The three lowest ¹P° levels of Li⁺, with the nucleus screened at κ = 0.008

Two electrons move in continuous space around a fixed nucleus of charge 3. In atomic units,
H = p₁²/2 + p₂²/2 − 3exp(−0.008r₁)/r₁ − 3exp(−0.008r₂)/r₂ + 1/r₁₂.
The ¹P° sector has L = 1, odd parity and symmetry in the positions of 1 and 2. Its continuum starts at E∞, the screened 1s energy of Li²⁺. Enclose its lowest levels E₁ ≤ E₂ ≤ E₃, relative to the binding energies Bₖ = E∞ − Eₖ, taking the bound on E₄ from a homotopy.

Bounds and the final ranges are rounded outwards (lower ends down, upper ends up), but Ritz values along the path to the nearest. Gaps, shortfalls and margins come from the printed numbers, unless stated otherwise.

The start. Dropping 1/r₁₂ leaves H(0), two electrons in −3exp(−0.008r)/r. Counting nodes in interval arithmetic gives −4.47604792 ≤ E∞ ≤ −4.47604791. Every other orbital lies above −1.2, and twice that exceeds E∞, so below E∞ one electron stays in 1s. Screening raises a level by between 0 and 0.024:
orbital | Coulomb | screened ≥ | Coulomb + 0.024
2p | −1.12500 | −1.10116 | −1.10100
3p | −0.50000 | −0.47640 | −0.47600
4p | −0.28125 | −0.25798 | −0.25725
5p | −0.18000 | −0.15713 | −0.15600
6p | −0.12500 | −0.10262 | −0.10100
7p | −0.09184 | −0.07002 | −0.06784
8p | −0.07031 | −0.04912 | −0.04631
9p | −0.05556 | −0.03504 | −0.03156
10p | −0.04500 | −0.02521 | −0.02100
11p | −0.03719 | −0.01817 | −0.01319
Adding E∞, the lowest ¹P° levels of H(0) are at least −5.5773 (1s2p), −4.9525 (1s3p), −4.7341 (1s4p), −4.6332 (1s5p), −4.5787 (1s6p), −4.5461 (1s7p), −4.5252 (1s8p), −4.5111 (1s9p), −4.5013 (1s10p) and −4.4943 (1s11p).

The homotopy. H(t) = H(0) + t/r₁₂ increases with t, so a lower bound on a level holds for all later t. Each step picks a t at which level j is still under the known bound ρ on level j + 1, and bounds level j by Temple's inequality, Eⱼ ≥ ⟨H⟩ − σ²/(ρ − ⟨H⟩), for a function of 174 terms with variance σ². It starts from H(0)'s level 9, and rounds each bound down:
t | known | ⟨H(t)⟩ | σ² | new
0.275 | E₉ ≥ −4.5013 | −4.50163 | 1.20e-7 | E₈ ≥ −4.502
0.54 | E₈ ≥ −4.502 | −4.50259 | 3.91e-7 | E₇ ≥ −4.5033
0.8 | E₇ ≥ −4.5033 | −4.50418 | 7.69e-7 | E₆ ≥ −4.5051
1 | E₆ ≥ −4.5051 | −4.50974 | 1.30e-6 | E₅ ≥ −4.5101
1 | E₅ ≥ −4.5101 | −4.53257 | 1.81e-5 | E₄ ≥ −4.5334
So the index falls from 9 to 4, and that level's Ritz value at t = 1 is −4.5333.

The lowest Ritz values along the path, in the homotopy's space of 174 terms:
t | E₁ | E₂ | E₃ | E₄ | E₅
0 | −5.5772 | −4.9524 | −4.7340 | −4.6332 | −4.5787
0.25 | −5.3920 | −4.8713 | −4.6886 | −4.6043 | −4.5587
0.5 | −5.2256 | −4.7977 | −4.6474 | −4.5780 | −4.5405
0.75 | −5.0771 | −4.7316 | −4.6103 | −4.5543 | −4.5242
1 | −4.9456 | −4.6728 | −4.5773 | −4.5333 | −4.5097

Temple and Lehmann. Take the bound on E₄ as ρ = −4.5334. No level lies between E₃ and ρ, so (H − E₃)(H + 4.5334) ≥ 0. Any ψ with ⟨H⟩ < −4.5334 and variance σ² then gives E₃ ≥ ⟨H⟩ − σ²/(−4.5334 − ⟨H⟩). Temple's bound uses the third Rayleigh–Ritz function, and Lehmann's the function that maximizes the right-hand side, among
ψ = [w₂P(Ω) + w₁P(Ω − 2)] exp(−3r₁ − 0.38r₂) + w₂P(Ω − 2) exp(−4.5r₁ − 4.5r₂) + (1 ↔ 2),
where wⱼ = xⱼ + iyⱼ, and each P(n) is any polynomial of degree n in r₁, r₂, r₁₂ (absent for n < 0). The table gives the Ritz upper bound, that function's variance, the two lower bounds, and the gap from Lehmann to Ritz.
Ω | terms | Ritz | σ² | Temple | Lehmann | gap/B₃ | seconds
1 | 4 | −0.17 | 6.93 | – | – | – | 0.04
2 | 12 | −4.5659 | 0.00288 | −4.655 | −4.595 | 0.29 | 0.2
3 | 28 | −4.5746 | 0.00426 | −4.68 | −4.5796 | 0.049 | 0.4
4 | 55 | −4.5769 | 0.00237 | −4.632 | −4.5782 | 0.013 | 0.8
5 | 96 | −4.57723 | 8.14e-4 | −4.596 | −4.57756 | 0.0033 | 2
6 | 154 | −4.57726 | 2.32e-4 | −4.5826 | −4.57747 | 0.0021 | 4
Up to Ω = 1 the Ritz value exceeds −4.5334, so no lower bound is given. Interval arithmetic certifies −4.57747 ≤ E₃ ≤ −4.57726, and the upper bound gives the scale B₃ ≈ 0.1012.

A certificate of 10 terms:
ψ = (1 − 1.33r₂ − 0.0161r₁₂ + 0.381r₂² + 0.00527r₂r₁₂ − 0.027r₂³ − 0.000364r₂²r₁₂) w₂ exp(−3r₁ − 0.38r₂) + (−4.09r₂ − 2.98r₁ + 0.877r₁₂) w₂ exp(−4.5r₁ − 4.5r₂) + (1 ↔ 2)
has ⟨H⟩ ≈ −4.55208 and σ² ≈ 5.13e-4. Subtracting 5.13e-4/0.01868 gives E₃ ≥ −4.5796, which is 0.023 B₃ short of the upper bound. Refitting without each term in turn, with unrounded coefficients, multiplies the shortfall by 1.1, 1.6, 1.0, 2.9, 1.0, 5.6, 1.0, 1.1, 1.1, 1.0.

What mattered for E₃. With the space at Ω = 5 restricted in one way at a time, the unrounded bounds lie this far from the unrounded Ritz value at Ω = 6, in units of B₃:
restriction | terms | Ritz above | Lehmann below
full space | 96 | 3.3e-4 | 0.0028
without exp(−4.5r₁ − 4.5r₂) | 76 | 0.0016 | 0.0033
no r₁₂ in P | 41 | 0.0038 | 0.0040
even powers of r₁₂ in P | 60 | 0.0014 | 0.0032
P linear in r₁₂ | 68 | 4.1e-4 | 0.0029
P quadratic in r₁₂ | 84 | 3.4e-4 | 0.0028
only the factor w₂ | 76 | 4.4e-4 | 0.0029

Level 2. The lower bound on E₃, rounded down, now serves as ρ = −4.5775, with
ψ = [w₂P(Ω) + w₁P(Ω − 2)] exp(−3r₁ − 1.1r₂) + w₂P(Ω − 2) exp(−4.5r₁ − 4.5r₂) + (1 ↔ 2).
Ω | terms | Ritz | σ² | Temple | Lehmann | gap/B₂ | seconds
1 | 4 | −4.43 | 0.401 | – | – | – | 0.06
2 | 12 | −4.639 | 0.0778 | −6.0 | −4.94 | 1.5 | 0.2
3 | 28 | −4.666 | 0.0238 | −4.94 | −4.696 | 0.15 | 0.3
4 | 55 | −4.6719 | 0.00499 | −4.725 | −4.6748 | 0.015 | 0.9
5 | 96 | −4.67274 | 8.72e-4 | −4.6819 | −4.67304 | 0.0015 | 2
6 | 154 | −4.672839 | 1.06e-4 | −4.6740 | −4.672865 | 1.3e-4 | 4
Up to Ω = 1 the Ritz value exceeds −4.5775, so no lower bound is given. So −4.672865 ≤ E₂ ≤ −4.672839, and the upper bound gives the scale B₂ ≈ 0.1968.

A certificate of 9 terms:
ψ = (1 − 0.38r₂ + 0.26r₁₂ + 0.29r₂² − 0.054r₁r₂ + 0.056r₁r₁₂ − 0.078r₁₂² − 0.11r₂³ + 0.0096r₂r₁₂²) w₂ exp(−3r₁ − 1.1r₂) + (1 ↔ 2)
has ⟨H⟩ ≈ −4.6639 and σ² ≈ 0.00536. Subtracting 0.00536/0.0864 gives E₂ ≥ −4.726, which is 0.27 B₂ short of the upper bound. Refitted without each term in turn, the shortfall grows by factors of 3.4, 1.5, 2.2, 1.9, 1.2, 1.2, 1.8, 5.1, 1.3.

Uncertified moments of three trial functions for E₂, where a cusp is the mean logarithmic slope of ψ at contact:
function | Ritz, Ω = 2 | Lehmann, Ω = 2 | Ritz, Ω = 6
⟨r₁⟩ = ⟨r₂⟩ | 2.547 | 2.641 | 3.407
⟨r₁₂⟩ | 4.625 | 4.809 | 6.337
⟨1/r₁₂⟩ | 0.3119 | 0.2307 | 0.2204
cusp in r₁ (Kato's value: −3) | −3.021 | −3.002 | −2.999

Level 1. The lower bound on E₂, rounded down, now serves as ρ = −4.673, with
ψ = [w₂P(Ω) + w₁P(Ω − 2)] exp(−3r₁ − 1.7r₂) + w₂P(Ω − 2) exp(−4.5r₁ − 4.5r₂) + (1 ↔ 2).
Ω | terms | Ritz | σ² | Temple | Lehmann | gap/B₁ | seconds
0 | 1 | −4.66 | 0.754 | – | – | – | 0.02
1 | 4 | −4.90 | 0.118 | −5.42 | −5.22 | 0.68 | 0.03
2 | 12 | −4.940 | 0.0307 | −5.06 | −4.958 | 0.038 | 0.1
3 | 28 | −4.9451 | 0.00546 | −4.966 | −4.9471 | 0.0043 | 0.4
4 | 55 | −4.94559 | 6.10e-4 | −4.9479 | −4.94580 | 4.5e-4 | 0.6
5 | 96 | −4.945638 | 5.69e-5 | −4.94585 | −4.945659 | 4.5e-5 | 1
6 | 154 | −4.9456411 | 4.23e-6 | −4.945657 | −4.9456429 | 3.8e-6 | 4
Up to Ω = 0 the Ritz value exceeds −4.673, so no lower bound is given. At Ω = 2, by the unrounded values, Lehmann gives up about 0.0049 in ⟨H⟩ to cut σ² from 0.0307 to 0.00573. So −4.9456429 ≤ E₁ ≤ −4.9456411, and the upper bound gives the scale B₁ ≈ 0.4696.

A certificate of 8 terms:
ψ = (1 + 0.74r₂ + 0.46r₁₂ − 0.25r₁r₂ + 0.25r₁r₁₂ − 0.15r₁₂² + 0.23r₂³ + 0.02r₁₂³) w₂ exp(−3r₁ − 1.7r₂) + (1 ↔ 2)
has ⟨H⟩ ≈ −4.94409 and σ² ≈ 0.00302. Subtracting 0.00302/0.27109 gives E₁ ≥ −4.9553, which is 0.021 B₁ short of the upper bound. Refitted without each term in turn, the shortfall grows by factors of 18, 6.2, 4.7, 2.7, 2.7, 1.9, 18, 1.3.

Where the slack in E₁ is. By quadrature, each range of the larger distance holds these shares of the Ritz function's probability and variance:
max(r₁, r₂) | probability at Ω = 5 | σ² at Ω = 2 | σ² at Ω = 5
below 0.2 | < 0.1% | 12.4% | 34.1%
0.2 to 0.7 | 1.0% | 55.2% | 22.1%
0.7 to 3 | 69.1% | 26.0% | 22.1%
3 to 6 | 29.1% | 6.0% | 15.2%
above 6 | 0.8% | 0.4% | 6.5%

What the starting level buys:
start at t = 0 | steps in t | E₄ ≥ | margin over E₃'s upper bound, in B₃
E₄ ≥ −4.6332 | none | −4.6332 | too low
E₅ ≥ −4.5787 | 0.48 | −4.5812 | too low
E₆ ≥ −4.5461 | 0.41, 0.805 | −4.551 | 0.26
E₇ ≥ −4.5252 | 0.355, 0.695, 1 | −4.5339 | 0.43
E₈ ≥ −4.5111 | 0.31, 0.61, 0.905, 1 | −4.5335 | 0.43
E₉ ≥ −4.5013 | 0.275, 0.54, 0.8, 1, 1 | −4.5334 | 0.43
E₁₀ ≥ −4.4943 | 0.24, 0.475, 0.705, 0.94, 1, 1 | −4.5334 | 0.43

What follows. One unit of energy is about 27.211 eV, and the approximate values come from the lower ends. The last 2 columns show how far each lower bound falls short of the best upper one, divided by that level's scale.
k | Bₖ | ≈ Bₖ in eV | H(0) | Lehmann
1 | 0.4695931 to 0.4695950 | 12.8 | 1.3 | 3.8e-6
2 | 0.196791 to 0.196818 | 5.35 | 1.4 | 1.3e-4
3 | 0.10121 to 0.10143 | 2.75 | 1.5 | 0.0021
The fourth ¹P° level is bound by at most 0.058.